Quantum Max Cut on a graph with 9 vertices and 14 edges

On 9 qubits, hᵢⱼ = (1 − SWAPᵢⱼ)/2 projects on a singlet. Bound the top eigenvalue λ of Σ hᵢⱼ over the 14 edges 1–2, 1–5, 2–3, 2–5, 3–4, 3–5, 4–5, 5–6, 5–7, 5–8, 5–9, 6–7, 7–8, 8–9.

Bounds are rounded outwards (lower ones down, upper ones up). Percentages come from the printed bounds, and the share of λ that the matching achieves is rounded down.

Any state's score bounds λ from below. A maximum cut, {1,3,4,6,8,9} | {2,5,7}, misses 2–5, 3–4, 5–7, 8–9, and scores 10/2 as a product state. Singlets on the matching 1–5, 3–4, 6–7, 8–9 leave 1/4 on the other edges, and score 4 + 10/4 = 6.5.

From above, a star of d edges has Σh ≤ (d+1)/2, so the positive parts of 2⟨h⟩ − 1 form a fractional matching. Its dual, yᵢ + yⱼ ≥ 1 with y = 1/2 on every vertex, gives λ ≤ (14 + 4.5)/2 = 9.25.

Squares of Hermitian operators are nonnegative, and expand by h² = h and {hᵢⱼ, hᵢₖ} = (hᵢⱼ + hᵢₖ − hⱼₖ)/2. Images are under the 8 symmetries generated by (6 9)(7 8), (1 4)(2 3) and (1 6)(2 7)(3 8)(4 9).
  (5 − 3(h₁₂ + h₂₃) − 2h₂₅)² = 25 − 13.5(h₁₂ + h₂₃) − 10h₂₅ − 4.5h₁₃ − 3(h₁₅ + h₃₅), weight 35, 4 images
  (5 − 2(h₁₅ + h₄₅ + h₅₆ + h₅₉))² = 25 − 10(h₁₅ + h₄₅ + h₅₆ + h₅₉) − 2(h₁₄ + h₁₆ + h₁₉ + h₄₆ + h₄₉ + h₆₉), weight 37
  (3 − 2(h₁₂ + h₁₅ + h₂₅))² = 9 − 6(h₁₂ + h₁₅ + h₂₅), weight 82, 4 images
  (3 − 2(h₂₃ + h₂₅ + h₃₅))² = 9 − 6(h₂₃ + h₂₅ + h₃₅), weight 3, 2 images
The weighted sum is ≥ 0, with constant 4×35×25 + 37×25 + 4×82×9 + 2×3×9 = 7431. Dropping non-edges, each coefficient of −h should reach 965:
  1–2, 3–4, 6–7, 8–9: 35×13.5 + 82×6 = 964.5, short by 0.5 each
  1–5, 4–5, 5–6, 5–9: 35×3 + 37×10 + 82×6 = 967
  2–3, 7–8: 2×35×13.5 + 3×6 = 963, short by 2 each
  2–5, 3–5, 5–7, 5–8: 35×10 + 35×3 + 82×6 + 3×6 = 965
Since h ≤ 1, λ ≤ (7431 + 6)/965 < 7.7068.

Diagonalization certifies 7.0731 ≤ λ ≤ 7.0732. Measured from the lower end, the stars are 31% off and these squares 9.0%. At level k of a hierarchy, a semidefinite program finds the best sum of squares of degree-k polynomials in Paulis or swaps:
  Pauli level 1 (9 moments): λ ≤ 9.2968, 31% off
  swap level 1 (73 moments): λ ≤ 7.2648, 2.7% off
  Pauli level 2 (73 moments): λ ≤ 7.1603, 1.2% off
  swap level 1 plus products of two edges (160 moments, 0.2 s): λ ≤ 7.0764, 0.047% off

Uncertified ⟨h⟩ at swap level 1 (in brackets, one of several top eigenstates, symmetrized), for one edge of each symmetry class: 0.69 (0.68) on 1–2, 0.50 (0.46) on 1–5, 0.70 (0.68) on 2–3, 0.28 (0.29) on 2–5. The relaxation puts 4.111 on the 10 pairs within {1…5}, where a total spin ≥ 1/2 allows (5 − 1)(5 + 3)/8 = 4. That constraint with its symmetry images gives 7.1901, closing 39% of the gap.

Total spin 9/2 scores 0. For each lower total spin S, the top eigenvalue, and its bound from swap level 1 with ⟨hS²⟩ = S(S+1)⟨h⟩ imposed:
  S = 7/2, irrep [8,1], dimension 9 − 1 = 8: 4.5; bound 4.501
  S = 5/2, irrep [7,2], dimension 36 − 9 = 27: x/2 ≈ 5.707, where x² − 20x + 98 = 0; bound 5.800
  S = 3/2, irrep [6,3], dimension 84 − 36 = 48: x/2 ≈ 6.914, where x² − 22x + 113 = 0; bound 6.956
  S = 1/2, irrep [5,4], dimension 126 − 84 = 42: x/2 ≈ 7.073, where x⁴ − 44x³ + 716x² − 5104x + 13432 = 0; bound 7.233
Only S = 1/2 has a bound reaching λ.

By the printed squares alone, the matching achieves 6.5/7.7068 ≥ 84.3% of λ.